Ising model on the square lattice, with J₁, J₂, J₄, J₅, J₆ and h

The infinite square lattice consists of the integer points (x, y), with metric R² = x² + y². Each site has a spin σ = ±1, and H = Σ J σᵢσⱼ − Σ h σᵢ, counting each pair once, with couplings labelled by symmetry class.

class | R² | example | pairs per site
1 | 1 | (0,0) to (1,0) | 2
2 | 2 | (0,0) to (1,1) | 2
4 | 5 | (0,0) to (2,1) | 4
5 | 8 | (0,0) to (2,2) | 2
6 | 9 | (0,0) to (3,0) | 2

Bound the ground-state energy per site, E₀, for (J₁, J₂, J₄, J₅, J₆, h) = (−12, −2, 6, 5, −3, 1), (3, 1, 1, 1, 1, 18), (5, −4, −1, 2, 2, 19) and (6, −2, −1, 1, −1, 1).

With spatial averages M = ⟨σ⟩ and C = ⟨σᵢσⱼ⟩, the energy per site is E = 2J₁C₁ + 2J₂C₂ + 4J₄C₄ + 2J₅C₅ + 2J₆C₆ − hM. An inequality that holds in every state of a small cluster can be averaged over all the cluster's symmetry images. That makes it a linear constraint on these moments in any configuration, periodic or not. Below, a, b, c, … are the values on a cluster's sites, in order, and brackets give the classes of their pairs. Each step adds a constraint that the last optimum violates, and minimizes E again. The steps were picked from a wider search, with the final certificate known.

For (−12, −2, 6, 5, −3, 1), E = −M − 24C₁ − 4C₂ + 24C₄ + 10C₅ − 6C₆. Term by term, E ≥ −69 at the moments (M, C₁, C₂, C₄, C₅, C₆) = (1, 1, 1, −1, −1, 1).
On the pair a (0,0), b (2,2) [in class 5], L₁ = ⟨(1−a)(1−b)⟩ = 1 − 2M + C₅ ≥ 0. It was −2 at the last optimum; now linear programming gives E ≥ −68 at (0, 1, 1, −1, −1, 1).
On the triangle a (0,0), b (3,0), c (1,1) [ac in class 2; bc in 4; ab in 6], ⟨(b+c−a)²⟩ = 3 − 2C₂ + 2C₄ − 2C₆ ≥ 1, as the sum is odd, so L₂ = 1 − C₂ + C₄ − C₆ ≥ 0. It was −2; now E ≥ −60 at (0, 1, −1, −1, −1, 1).
On (0,0), (1,0), (0,1) [ab, ac in 1; bc in 2], (b+c−a)² ≥ 1 gives L₃ = 1 − 2C₁ + C₂ ≥ 0. It was −2; now E ≥ −56 at (0, 1, 1, −1, −1, −1).
On (0,0), (3,0), (1,2) [ac in 4; bc in 5; ab in 6], (a+b+c)² ≥ 1 gives L₄ = 1 + C₄ + C₅ + C₆ ≥ 0. It was −2; now E ≥ −38 at (0, 1, 1, 0, −1, 0).
On (0,0), (1,1), (2,2) [ab, bc in 2; ac in 5], (a−b+c)² ≥ 1 gives L₅ = 1 − 2C₂ + C₅ ≥ 0. It was −2; now E ≥ −37 at (1, 1, 1, −1, 1, −1).
The certificate is E + 37 = (1/2)L₁ + 15L₂ + 12L₃ + 9L₄ + (1/2)L₅, in which no term is negative. From above, a search of periodic cells suggests σ = −1 only where y ≡ 0, 1 mod 4 (4-site cell). Per cell 2 of 8, 4 of 8, 12 of 16, 8 of 8 and 2 of 8 pairs are antiparallel, and the moments are (0, 1/2, 0, −1/2, −1, 1/2), so E₀ = −37.
Relative to the ordering energy (a uniformly random configuration’s energy minus this one’s), 37, the gap went 86%, 84%, 62%, 51%, 2.7%, 0, and dropping one constraint reopens it to 2.7% (L₁), 41% (L₂), 62% (L₃), 24% (L₄) or 2.7% (L₅). The simpler choice of σ = −1 only where y ≡ 0 mod 3 (3-site cell) has moments (1/3, 1/3, −1/3, −1/3, −1/3, 1), so the certificate's nonzero terms are L₄ = 4/3 and L₅ = 4/3, and it lies 9·(4/3) + (1/2)·(4/3) = 38/3 above the lower bound.

For (3, 1, 1, 1, 1, 18), E = −18M + 6C₁ + 2C₂ + 4C₄ + 2C₅ + 2C₆. With L₁ to L₅, E ≥ −30 at (1, −1, −1, −1, 1, −1).
On (0,0), (1,0) [in class 1], L₆ = ⟨(1−a)(1−b)⟩ = 1 − 2M + C₁ ≥ 0. It was −2; now E ≥ −15 at (1/2, 0, −1, −1, 0, 0).
On (0,0), (2,1) [in class 4], L₇ = ⟨(1−a)(1−b)⟩ = 1 − 2M + C₄ ≥ 0. It was −1; now E ≥ −13 at (1/2, 0, −1, 0, 0, −1).
On (0,0), (3,0) [in class 6], L₈ = ⟨(1−a)(1−b)⟩ = 1 − 2M + C₆ ≥ 0. It was −1; now E ≥ −38/3 at (1/3, −1/3, −1, −1/3, −1/3, −1/3).
On the sites of L₃, (a+b+c)² ≥ 1 gives L₉ = 1 + 2C₁ + C₂ ≥ 0. It was −2/3; now E ≥ −34/3 at (1/3, −1/3, −1/3, −1/3, −1/3, −1/3).
On a (−1,−1), b (0,0), c (1,0), d (0,1) [bc, bd in 1; ab, cd in 2; ac, ad in 4], ⟨(a+b+c+d−1)²⟩ = 5 − 8M + 4C₁ + 4C₂ + 4C₄ ≥ 1, so L₁₀ = 1 − 2M + C₁ + C₂ + C₄ ≥ 0. It was −2/3; now E ≥ −10 at (1/3, −1/3, 1/3, −1/3, −1/3, −1/3).
On a (−1,0), b (2,0), c (0,2), d (1,2) [cd in 1; ac, bd in 4; ad, bc in 5; ab in 6], ⟨(a+b+c+d−1)²⟩ = 5 − 8M + 2C₁ + 4C₄ + 4C₅ + 2C₆ ≥ 1, so L₁₁ = 2 − 4M + C₁ + 2C₄ + 2C₅ + C₆ ≥ 0. It was −4/3; now E ≥ −9 at (1/2, 0, 0, 0, 0, 0).
On a (0,−1), b (−1,0), c (2,0), d (1,1), e (0,2) [ab, cd, de in 2; ac, ad, bd, be in 4; ce in 5; ae, bc in 6], ⟨(a+b+c+d+e−2)²⟩ = 9 − 20M + 6C₂ + 8C₄ + 2C₅ + 4C₆ ≥ 1, so L₁₂ = 4 − 10M + 3C₂ + 4C₄ + C₅ + 2C₆ ≥ 0. It was −1; now E ≥ −26/3 at (1/3, −1/3, −1/3, 1/3, −1/3, −1/3).
The certificate is E + 26/3 = (25/6)L₆ + (1/2)L₈ + L₁₀ + (5/6)L₁₁ + (1/3)L₁₂. Take σ = −1 only where 3x + y ≡ 0, 2 mod 6 (6-site cell). Per cell 8 of 12, 4 of 12, 16 of 24, 4 of 12 and 8 of 12 pairs are antiparallel, and the moments are (1/3, −1/3, 1/3, −1/3, 1/3, −1/3), so E₀ = −26/3.
Relative to the ordering energy, 26/3, the gap went 246%, 73%, 50%, 46%, 31%, 15%, 3.8%, 0, and dropping one constraint reopens it to 62% (L₆), 2.6% (L₈), 3.8% (L₁₀), 11% (L₁₁) or 3.8% (L₁₂). The simpler choice of σ = −1 only where x + y ≡ 0 mod 2 (2-site √2×√2 cell) has moments (0, −1, 1, −1, 1, −1), so the certificate's nonzero term is L₁₂ = 2, and it lies (1/3)·2 = 2/3 above the lower bound.

For (5, −4, −1, 2, 2, 19), E = −19M + 10C₁ − 8C₂ − 4C₄ + 4C₅ + 4C₆. With L₁ to L₁₂, E ≥ −22 at (0, −1, 1, 1, 1, −1).
On (0,0), (1,0), (2,1) [ab in 1; bc in 2; ac in 4], (a+b−c)² ≥ 1 gives L₁₃ = 1 + C₁ − C₂ − C₄ ≥ 0. It was −2; now E ≥ −49/3 at (1/3, −1/3, 1/3, 1/3, −1/3, −1/3).
On a (0,−1), b (−2,0), c (1,0), d (−1,1), e (2,1), f (0,2), add these lines, whose means follow the arrows:
  −(a + b + e + f) → −4M
  −(ac + bd + ce + df) → −4C₂
  −cd → −C₄
  ae + bf → 2C₅
  af + bc + de → 3C₆
Over 2⁶ states the least sum is −4, so L₁₄ = 4 − 4M − 4C₂ − C₄ + 2C₅ + 3C₆ ≥ 0. It was −2/3; now E ≥ −63/4 at (1/4, −1/2, 0, 1/2, −1/2, −1/2).
On a (−1,−1), b (2,−1), c (−1,0), d (0,0), e (1,0), f (2,0), g (0,1), k (1,1), add:
  −(a + b + c + d + e + f + g + k) → −8M
  ac + bf + cd + de + ef + gk → 6C₁
  −(ad + be + cg + dk + eg + fk) → −6C₂
  −(ae + bd + ck + fg) → −4C₄
  ak + bg → 2C₅
  ab + cf → 2C₆
Over 2⁸ states the least sum is −8, so L₁₅ = 4 − 4M + 3C₁ − 3C₂ − 2C₄ + C₅ + C₆ ≥ 0. It was −1/2; now E ≥ −117/8 at (3/8, −1/4, 1/4, 1/4, −1/4, −1/4).
The certificate is E + 117/8 = (5/16)L₁ + (91/32)L₆ + (13/32)L₈ + (13/32)L₁₁ + (5/16)L₁₄ + (9/4)L₁₅. Take σ = −1 only at (0,0), (2,0), (3,1), (1,2), (3,3), with periods (4,0), (0,4) (16-site 4×4 cell). Per cell 20 of 32, 12 of 32, 24 of 64, 20 of 32 and 20 of 32 pairs are antiparallel, which matches the optimum, so E₀ = −117/8.
Relative to the ordering energy, 117/8, the gap went 50%, 12%, 7.7%, 0, and dropping one constraint reopens it to 2.6% (L₁), 5.6% (L₆), 1.1% (L₈), 2.6% (L₁₁), 0.61% (L₁₄) or 7.7% (L₁₅). As C₅ = −1/4 + (5/8)L₁ − (29/16)L₆ + (5/16)L₈ + (5/16)L₁₁ − (3/8)L₁₄ + (1/2)L₁₅, any configuration within ε of E₀ has −1/4 − (6/5)ε ≤ C₅ ≤ −1/4 + 2ε.

For (6, −2, −1, 1, −1, 1), E = −M + 12C₁ − 4C₂ − 4C₄ + 2C₅ − 2C₆. With L₁ to L₁₅, E ≥ −61/5 at (1/5, −3/5, 1/5, 1/5, −3/5, 1).
On the sites of L₄, (b+c−a)² ≥ 1 gives L₁₆ = 1 − C₄ + C₅ − C₆ ≥ 0. It was −4/5; now E ≥ −23/2 at (1/6, −2/3, 1/3, 0, −1/3, 2/3).
On the straight row a (2,0), b (−1,0), c (0,0), d (1,0) [bc, cd, da in 1; ab in 6], one of a = b, b ≠ c, c ≠ d, d ≠ a must fail. Their failure rates obey (1 − C₆)/2 + 3(1 + C₁)/2 ≥ 1, or L₁₇ = 2 + 3C₁ − C₆ ≥ 0. It was −2/3; now E ≥ −53/5 at (1/5, −3/5, 1/5, 1/5, −3/5, 1/5).
On the square a (0,0), b (1,0), c (0,1), d (1,1) [ab, ac, bd, cd in 1; ad, bc in 2], ⟨(a+b+c+d−1)²⟩ = 5 − 8M + 8C₁ + 4C₂ ≥ 1, so L₁₈ = 1 − 2M + 2C₁ + C₂ ≥ 0. It was −2/5; now E ≥ −52/5 at (0, −3/5, 1/5, 1/5, −3/5, 1/5).
On a (0,−2), b (0,−1), c (−2,0), d (−1,0), e (0,0), f (1,0), g (2,0), k (0,1), l (0,2), add:
  4(be + de + ef + ek) + 2(ab + cd + fg + kl) → 24C₁
  bd + bf + dk + fk → 4C₂
  −(ad + af + bc + bg + ck + dl + fl + gk) → −8C₄
  ac + ag + cl + gl → 4C₅
  −2(ak + bl + cf + dg) → −8C₆
Over 2⁹ states the least sum is −16, so L₁₉ = 4 + 6C₁ + C₂ − 2C₄ + C₅ − 2C₆ ≥ 0. It was −4/5; now E ≥ −10 at (0, −2/3, 1/3, 0, −1/3, 0).
The certificate is E + 10 = (3/2)L₅ + L₉ + 3L₁₃ + L₁₇ + (1/2)L₁₈ + (1/2)L₁₉. Take σ = −1 only where 3x + 2y ≡ 0, 1, 2 mod 6 (6-site cell). Per cell 10 of 12, 4 of 12, 12 of 24, 8 of 12 and 6 of 12 pairs are antiparallel, which matches the optimum, so E₀ = −10.
Relative to the ordering energy, 10, the gap went 22%, 15%, 6.0%, 4.0%, 0, and dropping one constraint reopens it to 10% (L₅), 3.6% (L₉), 50% (L₁₃), 5.0% (L₁₇), 1.7% (L₁₈) or 4.0% (L₁₉). For general couplings the multipliers are (J₁ − 2J₂ + 6J₄ + 8J₅ + 3J₆)/6 on L₅, (5J₁ + 2J₂ + 6J₄ + 4J₅ + 15J₆ − 3h)/6 on L₉, (J₁ − 2J₂ − 6J₄ − 4J₅ + 3J₆)/3 on L₁₃, (J₁ − 2J₂ + 6J₄ − 4J₅ − 3J₆)/3 on L₁₇, h/2 on L₁₈ and (2J₂ + 4J₅ − J₁ − 6J₄ − 3J₆)/6 on L₁₉. Varying h alone, the proof holds for 0 ≤ h ≤ 3.

The searches whose results were kept took 1 s.